Gap of an XYZ ferromagnet at its factorizing field on the square–octagon lattice

Spins ½ sit on the square–octagon lattice (each site has 2 square bonds and 1 linking bond). H sums a term h over the bonds: P + (1/2)Q on square bonds and P + Q on linking bonds, where P projects on 3|↑↑⟩ − 4|↓↓⟩ and Q on the singlet. Bound the least nonzero level Δ in the limit of large tori.

All bounds are rounded outwards (lower ones down, upper ones up). The percentage width comes from the printed bounds.

In Pauli matrices, h = 3/8 − (73/200)XX′ + (23/200)YY′ + (1/8)ZZ′ − (7/100)(Z + Z′) on square bonds and h = 1/2 − (49/100)XX′ − (1/100)YY′ − (7/100)(Z + Z′) on linking bonds. The two uniform products of |↑⟩ ± (√3/2)|↓⟩ have zero energy, and overlap by 1/7 per site.

Upper bounds. Call one ground state's spin 0 and the orthogonal spin 1. Then h on square bonds gives 01 the energy 73/100 and 11 the energy 1/25, with amplitude 23/100 for 01 ↔ 10 and −2√3/25 for 01 ↔ 11; h on linking bonds gives 01 the energy 49/50 and 11 the energy 1/25, with amplitude −1/50 for 01 ↔ 10 and −2√3/25 for 01 ↔ 11. Waves of a few flips become orthogonal to both ground states on large tori. One flip spread evenly over all sites costs 2 × 24/25 + 1 × 24/25 = 72/25. The normalized uniform waves of one flip, two on square bonds and two on linking bonds have the matrix [[72/25,−4√3/25,−2√6/25], [−4√3/25,173/50,0], [−2√6/25,0,74/25]], whose lowest level gives Δ ≤ 2.66. The best one-flip Bloch wave found gives Δ ≤ 1.97. Bloch waves of all configurations within 1, 2 moves of one flip (10, 32 per cell, 0.05 s) give 1.93, 1.92, and 95.7% of the best one's weight is on single flips. Allowing up to 5 moves gains nothing in the first 3 digits.

Lower bounds come from H² ≥ γH. In H², products of disjoint bonds are ≥ 0, and adjacent ones obey {h,h′} ≥ −c(h + h′), with c set by the worse parity sector of three spins:
linking then square, on ↑↑↑, ↓↓↑, ↓↑↓, ↑↓↓: h + h′ = [[72,−48,0,−48], [−48,89,−25,0], [0,−25,75,−50], [−48,0,−50,114]]/100, {h,h′} = [[1296,−1464,1800,−2064], [−1464,1600,−1425,1777], [1800,−1425,1250,−2225], [−2064,1777,−2225,3200]]/5000, c = 0.1521 ≤ 0.153
square then square, on ↓↑↑, ↑↓↑, ↑↑↓, ↓↓↓: h + h′ = [[61,−25,0,−48], [−25,50,−25,0], [0,−25,61,−48], [−48,0,−48,128]]/100, {h,h′} = [[1800,−1525,2929,−4272], [−1525,1250,−1525,2400], [2929,−1525,1800,−4272], [−4272,2400,−4272,8192]]/10000, c = 0.1851 ≤ 0.186
Also (1/2)h ≤ h² ≤ h on square bonds and h² = h on linking bonds. So the weakest bonds, the square ones, are left with γ = 1/2 − 2 × 0.153 − 2 × 0.186 ≈ −0.18, which proves nothing.

Knabe's argument squares the star of bonds at each site, which counts each adjacent pair once and each h² twice. The star of 3 has gap ≥ 0.648. Then each bond is left with γ = 0.648 + 0.648 − 1, and Δ ≥ 0.296.
The squares of bonds have gap 1. Square each instead, correct the count of h², and pay c for the adjacent pairs left over. Then the weakest bonds, the linking ones, are left with γ = 1 − 4 × 0.153, and Δ ≥ 0.388.

A semidefinite program instead splits H² − γH, sharing out its nearby products and each P and Q among clusters so that every cluster's operator is ≥ 0:
clusters added | shapes so far | unknown weights | Δ ≥ | seconds
three connected sites | 2 | 6 | 0.175 | 0.02
a site with its neighbours and all their mutual bonds | 3 | 12 | 0.568 | 0.03
loops of 4 and 8 sites | 5 | 26 | 1.60 | 0.5
all connected sets of 4 | 8 | 47 | 1.60 | 0.6
all connected sets of 5 | 15 | 133 | 1.68 | 0.9
Without the products of disjoint bonds, the last row would give 0.612.

So 1.68 ≤ Δ ≤ 1.92, a width of 13% of the upper bound.